A sum of squares for an interacting p-wave superconductor on a star with four arms

The c are fermion operators, and n = c†c. The number of particles is free. Enclose the lowest eigenvalue E₀ of
  (a) H = −n₁ − n₂ − n₃ − n₄ − n₅ + n₁n₂ + n₁n₃ + n₁n₄ + n₁n₅ + (c₂c₁ + c₃c₁ + c₄c₁ + c₅c₁ − 2c†₁c₂ − 2c†₁c₃ − 2c†₁c₄ − 2c†₁c₅ + h.c.)
  (b) H = −3n₁ − 3n₂ − 3n₃ − 3n₄ − 3n₅ + n₁n₂ + n₁n₃ + n₁n₄ + n₁n₅ + (c₂c₁ + c₃c₁ + c₄c₁ + c₅c₁ − 3c†₁c₂ − 3c†₁c₃ − 3c†₁c₄ − 3c†₁c₅ + h.c.)

Bounds are rounded outwards (lower ones down, upper ones up). Unless stated otherwise, percentages come from the rounded numbers as printed.

(a) The aim is to write the energy as a constant plus squares A†A, whose means cannot be negative. H is unchanged by complex conjugation and the site permutations (2 3 4 5) and (2 3). Average the ground state over the group that these generate, and write ≃ between operators that then have equal means. Then H ≃ −n₁ − 4n₂ + 8c₂c₁ − 16c†₁c₂ + 4n₁n₂. Take
  A₁ = 3c₁ − c₂ − c₃ − c₄ − c₅ + n₁c₂ + n₁c₃ + n₁c₄ + n₁c₅
    A₁†A₁ = 9n₁ + n₂ + n₃ + n₄ + n₅ − n₁n₂ − n₁n₃ − n₁n₄ − n₁n₅ − (3c†₁c₂ + 3c†₁c₃ + 3c†₁c₄ + 3c†₁c₅ − c†₂c₃ − c†₂c₄ − c†₂c₅ − c†₃c₄ − c†₃c₅ − c†₄c₅ + n₁c†₂c₃ + n₁c†₂c₄ + n₁c†₂c₅ + n₁c†₃c₄ + n₁c†₃c₅ + n₁c†₄c₅ + h.c.) ≃ 9n₁ + 4n₂ − 24c†₁c₂ + 12c†₂c₃ − 4n₁n₂ − 12n₁c†₂c₃
  A₂ = 5n₁ − 2c†₁c₂ − 2c†₁c₃ − 2c†₁c₄ − 2c†₁c₅ + 9c†₁c†₂ + c†₁c†₃ + 9c†₁c†₅
    A₂†A₂ = 163 − 138n₁ − 77n₂ + 3n₃ + 4n₄ − 77n₅ + 77n₁n₂ − 3n₁n₃ − 4n₁n₄ + 77n₁n₅ + (45c₂c₁ + 5c₃c₁ + 45c₅c₁ + 16c₃c₂ + 18c₄c₂ + 2c₄c₃ − 16c₅c₃ − 18c₅c₄ − 10c†₁c₂ − 10c†₁c₃ − 10c†₁c₄ − 10c†₁c₅ − 5c†₂c₃ + 4c†₂c₄ − 77c†₂c₅ + 4c†₃c₄ − 5c†₃c₅ + 4c†₄c₅ − 16n₁c₃c₂ − 18n₁c₄c₂ − 2n₁c₄c₃ + 16n₁c₅c₃ + 18n₁c₅c₄ + 5n₁c†₂c₃ − 4n₁c†₂c₄ + 77n₁c†₂c₅ − 4n₁c†₃c₄ + 5n₁c†₃c₅ − 4n₁c†₄c₅ + h.c.) ≃ 163 − 138n₁ − 147n₂ + 190c₂c₁ − 80c†₁c₂ − 150c†₂c₃ + 147n₁n₂ + 150n₁c†₂c₃
Let W = 25A₁†A₁ + 2A₂†A₂, and compare it with the energy term by term:
operator | coefficient in W | in 48H
c†₁c₂ | 25·(−24) + 2·(−80) = −760 | −768
c₂c₁ | 2·190 = 380 | 384
n₁n₂ | 25·(−4) + 2·147 = 194 | 192
n₁ | 25·9 + 2·(−138) = −51 | −48
n₂ | 25·4 + 2·(−147) = −194 | −192
c†₂c₃ | 25·12 + 2·(−150) = 0 | 0
n₁c†₂c₃ | 25·(−12) + 2·150 = 0 | 0
1 | 2·163 = 326 | 0
So 48H ≃ W − 326 + 3n₁ + 2n₂ + 4c₂c₁ − 8c†₁c₂ − 2n₁n₂. As ⟨W⟩ ≥ 0 and products of n's have means in [0, 1] and the other terms in [−½, ½], E₀ ≥ (−326 − 2 − 4 − 2)/48 = −167/24 ≥ −6.9584.

For an upper bound, take the state (unnormalized; a ket lists its sites' occupations, and its own creation operators stand in the order of those sites):
  |11110⟩ − |11101⟩ + |11011⟩ − |10111⟩ − 3|01111⟩ on sites 1, 2, 3, 4 and 5, with ⟨c†₁c₂⟩ = ⟨c†₁c₃⟩ = ⟨c†₁c₄⟩ = ⟨c†₁c₅⟩ = ⟨n₁n₂⟩ = ⟨n₁n₃⟩ = ⟨n₁n₄⟩ = ⟨n₁n₅⟩ = 3/13, ⟨c₂c₁⟩ = ⟨c₃c₁⟩ = ⟨c₄c₁⟩ = ⟨c₅c₁⟩ = 0, ⟨n₁⟩ = 4/13, ⟨n₂⟩ = ⟨n₃⟩ = ⟨n₄⟩ = ⟨n₅⟩ = 12/13
This gives −16·(3/13) = −48/13 from the hopping, 0 from the pairing, 4·(3/13) = 12/13 from the interaction and −4/13 − 4·(12/13) = −4 from the site terms. So ⟨H⟩ = −88/13 ≤ −6.7692.

Hence −6.9584 ≤ E₀ ≤ −6.7692, a gap of 5.1% of the energy that the trial state gains by hopping and pairing (3.692). Numerically (uncertified) E₀ ≈ −6.7720, so the lower bound has 99% of the slack. Of the unrounded lower bound's slack in the ground state, in shares rounded to add up, the squares in turn hold 1%, 4%, and the leftover terms 95%.

(b) Average as before. Then H ≃ −3n₁ − 12n₂ + 8c₂c₁ − 24c†₁c₂ + 4n₁n₂. Take
  A₁ = 11c₁ − 5c₂ − 4c₃ − 5c₄ − 5c₅ + 5c†₁ + 9c†₅ + 2n₃c₁ − n₅c†₁
    A₁†A₁ = 106 + 96n₁ + 25n₂ + 16n₃ + 25n₄ − 65n₅ + 48n₁n₃ + 9n₁n₅ + (25c₂c₁ + 20c₃c₁ + 25c₄c₁ + 124c₅c₁ − 45c₅c₂ − 36c₅c₃ − 45c₅c₄ − 55c†₁c₂ − 44c†₁c₃ − 55c†₁c₄ − 91c†₁c₅ + 20c†₂c₃ + 25c†₂c₄ + 25c†₂c₅ + 20c†₃c₄ + 20c†₃c₅ + 25c†₄c₅ + 18n₃c₅c₁ − 10n₃c†₁c₂ − 10n₃c†₁c₄ − 10n₃c†₁c₅ − 5n₅c₂c₁ − 4n₅c₃c₁ − 5n₅c₄c₁ + h.c.) ≃ 106 + 96n₁ + n₂ + 388c₂c₁ − 490c†₁c₂ + 270c†₂c₃ + 57n₁n₂ + 8n₂c₃c₁ − 60n₂c†₁c₃
  A₂ = 7c†₁ + 9c†₃ + 3c†₄ − 2n₃c†₁
    A₂†A₂ = 139 − 49n₁ − 105n₃ − 9n₄ + 24n₁n₃ − (45c†₁c₃ + 21c†₁c₄ + 27c†₃c₄ − 6n₃c†₁c₄ + h.c.) ≃ 139 − 49n₁ − 114n₂ − 132c†₁c₂ − 54c†₂c₃ + 24n₁n₂ + 12n₂c†₁c₃
Let W = A₁†A₁ + 5A₂†A₂:
operator | in W | in 48H
c†₁c₂ | −490 + 5·(−132) = −1150 | −1152
c₂c₁ | 388 | 384
n₁n₂ | 57 + 5·24 = 177 | 192
n₁ | 96 + 5·(−49) = −149 | −144
n₂ | 1 + 5·(−114) = −569 | −576
c†₂c₃ | 270 + 5·(−54) = 0 | 0
n₂c†₁c₃ | −60 + 5·12 = 0 | 0
n₂c₃c₁ | 8 | 0
1 | 106 + 5·139 = 801 | 0
So 48H ≃ W − 801 + 5n₁ − 7n₂ − 4c₂c₁ − 2c†₁c₂ + 15n₁n₂ − 8n₂c₃c₁. Thus E₀ ≥ (−801 − 7 − 2 − 1 − 4)/48 = −815/48 ≥ −16.9792.

For an upper bound, take the state:
  2|11110⟩ − 2|11101⟩ + 2|11011⟩ − 2|10111⟩ − 5|01111⟩ on sites 1, 2, 3, 4 and 5, with ⟨c†₁c₂⟩ = ⟨c†₁c₃⟩ = ⟨c†₁c₄⟩ = ⟨c†₁c₅⟩ = 10/41, ⟨c₂c₁⟩ = ⟨c₃c₁⟩ = ⟨c₄c₁⟩ = ⟨c₅c₁⟩ = 0, ⟨n₁n₂⟩ = ⟨n₁n₃⟩ = ⟨n₁n₄⟩ = ⟨n₁n₅⟩ = 12/41, ⟨n₁⟩ = 16/41, ⟨n₂⟩ = ⟨n₃⟩ = ⟨n₄⟩ = ⟨n₅⟩ = 37/41
This gives −24·(10/41) = −240/41 from the hopping, 0 from the pairing, 4·(12/41) = 48/41 from the interaction and −3·(16/41) − 12·(37/41) = −12 from the site terms. So ⟨H⟩ = −684/41 ≤ −16.6829.

Hence −16.9792 ≤ E₀ ≤ −16.6829, a gap of 5.1% of the energy that the trial state gains by hopping and pairing (5.854). Numerically E₀ ≈ −16.6847, so the lower bound has over 99% of the slack. The squares hold 4%, 2%, and the leftover terms 94%.